A moment bootstrap for the ionic t–V model on the decorated honeycomb lattice at n = 7/10

Spinless fermions move on an infinite two-dimensional lattice with sites A, B, C, D and E in each cell. Each cell's bonds, with the far end's cell offset in brackets, are A–C, B–C, B–D, B–E, D–A(1,0), E–A(0,1). Coordination numbers are 3 for A and B, and 2 for C, D and E.

  H = Σ_bonds [−t T_ij + V n_i n_j] + Σ_sites ε n_i,

with T_ij = c†_i c_j + h.c. and n_i = c†_i c_i. Here t = 1 and V = 6; ε = −0.5 on A and B; ε = 0.5 on C, D and E. There are n = 7/10 fermions per site, or 7/2 per cell, and e is the ground-state energy per site. Which families of operators raise the lower bound on e most?

Bounds on e are rounded outwards (lower ones down, upper ones up), and a tiny safety margin can shift even round values. Gaps and percentages come from the rounded bounds.

For any operators O_a, the matrix ⟨O_a† O_b⟩ is positive semidefinite. The expectation values (moments) of a ground state averaged over the symmetries of H obey this. So the least energy of all symmetric moments that do, and that have the given density, is a lower bound, which a sum of squares certifies. Sites are named by position, so B10 is site B of cell (1,0). The equations of motion
  [c(A11), H] = −[c(D01) + c(E10) + c(C11)] − 0.5 c(A11) + 6 [n(D01) + n(E10) + n(C11)] c(A11),
  [c(C00), H] = −[c(A00) + c(B00)] + 0.5 c(C00) + 6 [n(A00) + n(B00)] c(C00)
suggest which O to try.

Positive density matrices on single bonds, kept throughout, give e ≥ 1.74999. At that optimum the amplitudes g = ⟨c†_i c_j⟩ around site A have Σg² = 3 × 0.2143² ≈ 0.138, within Pauli's limit ⟨n⟩(1 − ⟨n⟩) = 0.357 × 0.643 ≈ 0.230. Operators are taken from windows: those of radius 0 to 7, counted in bonds, around the sites B00 C00 D00 hold 3, 6, 11, 17, 27, 38, 51 and 64 sites. Taking as O every c_i and c†_i in the largest window gives 1.85343. With windows of radius 0, 1, 2, 3, 5 and 7 this bound is 1.74999, 1.83854, 1.84149, 1.85084, 1.85263 and 1.85343.

Upper bounds come from trial states. Uncorrelated sites, filled at random so as to minimize just the on-site terms, have energy 3.55. A Hartree–Fock state in a doubled cell (densities that differ by up to 0.35 on equivalent sites) gives e ≤ 1.92188. Separate strips holding 17/18 of the bonds, in matrix-product states of bond dimension 50, give e ≤ 1.92482. A gap is the distance from a lower bound to 1.92188, relative to the energy 3.55 − 1.92188 = 1.62812 gained over the uncorrelated sites.

Each round now tries every remaining family and keeps the best. One-site operators fill the window of radius 7, and the others that of radius 6, which has 53 bonds. Here a pair i, j is a bond; a triple i, j, k is any three connected sites; l is two bonds from i; ñ_i = n_i − ½. Adjoints are included. The 7-site ρ is the density matrix of the sites B01 C01 D01 E01 E10 A11 C11. A ground state also has ⟨[H, O]⟩ = 0, which is tried for number-conserving O of low degree whose equation needs no new moments. Each entry is the rise of the rounded lower bound, in percent of the distance 0.06845 from 1.85343 to the upper bound, and 0 stands for anything under 0.05.
family | new moments at first | round 1 | round 2
{n_i, c†_i c_j} | 293 | 1.7 | 0
c_i c_j | 63 | 0 | 0
ñ_i c_j | 424 | 51.3 | 5.0
c_i c_j c_k | 127 | 0 | 0
c†_i c_l | 247 | 0 | 0
7-site ρ | 489 | 63.4 | kept
⟨[H, O]⟩ = 0 | 0 | no equations | 0.7
Once 7-site ρ is in, the gain from ⟨[H, O]⟩ = 0 grows from 0% to 0.7%. Most of what ñ_i c_j offered in round 1 is also supplied by 7-site ρ. Most of what {n_i, c†_i c_j} offered in round 1 is also supplied by 7-site ρ.

In the ladder each row adds to those above it. The last columns are some uncertified means at one optimum. Sums and limits use their unrounded values.
added | moments | largest matrix | seconds for this solve alone | lower bound | gap | n_i on A and B | n_i on C, D and E | T_ij | n_i n_j | Σg² | Pauli's limit
bonds only | 4 | 2 | <0.1 | 1.74999 | 11% | 0.357 | 0.929 | 0.429 | 0.286 | 0.138 | 0.230
c_i | 72 | 64 | 0.1 | 1.85343 | 4.2% | 0.327 | 0.949 | 0.291 | 0.276 | 0.064 | 0.220
7-site ρ | 561 | 64 | 1 | 1.89681 | 1.5% | 0.309 | 0.961 | 0.244 | 0.273 | 0.045 | 0.213
ñ_i c_j | 959 | 170 | 4 | 1.90023 | 1.3% | 0.304 | 0.964 | 0.235 | 0.271 | 0.042 | 0.212
all the others at once | 2047 | 319 | 23 | 1.90057 | 1.3% | 0.303 | 0.965 | 0.233 | 0.271 | 0.041 | 0.211

From the bound 1.90023 after round 2, leaving out 7-site ρ costs 0.01167; c_i costs 0.00425; ñ_i c_j costs 0.00342.

The gap 0.02131 of the best bound splits among the terms of H by the difference of their uncertified means:
term | coefficient per site | mean in the bound | in the best trial state | part of the gap
n_i on A and B | −0.2 | 0.30261 | 0.28771 | 0.003
n_i on C, D and E | 0.3 | 0.96493 | 0.97486 | 0.003
T_ij | −1.2 | 0.23329 | 0.20408 | 0.035
n_i n_j | 7.2 | 0.27105 | 0.26831 | −0.020

Result: 1.90057 ≤ e ≤ 1.92188, a gap of 1.3%.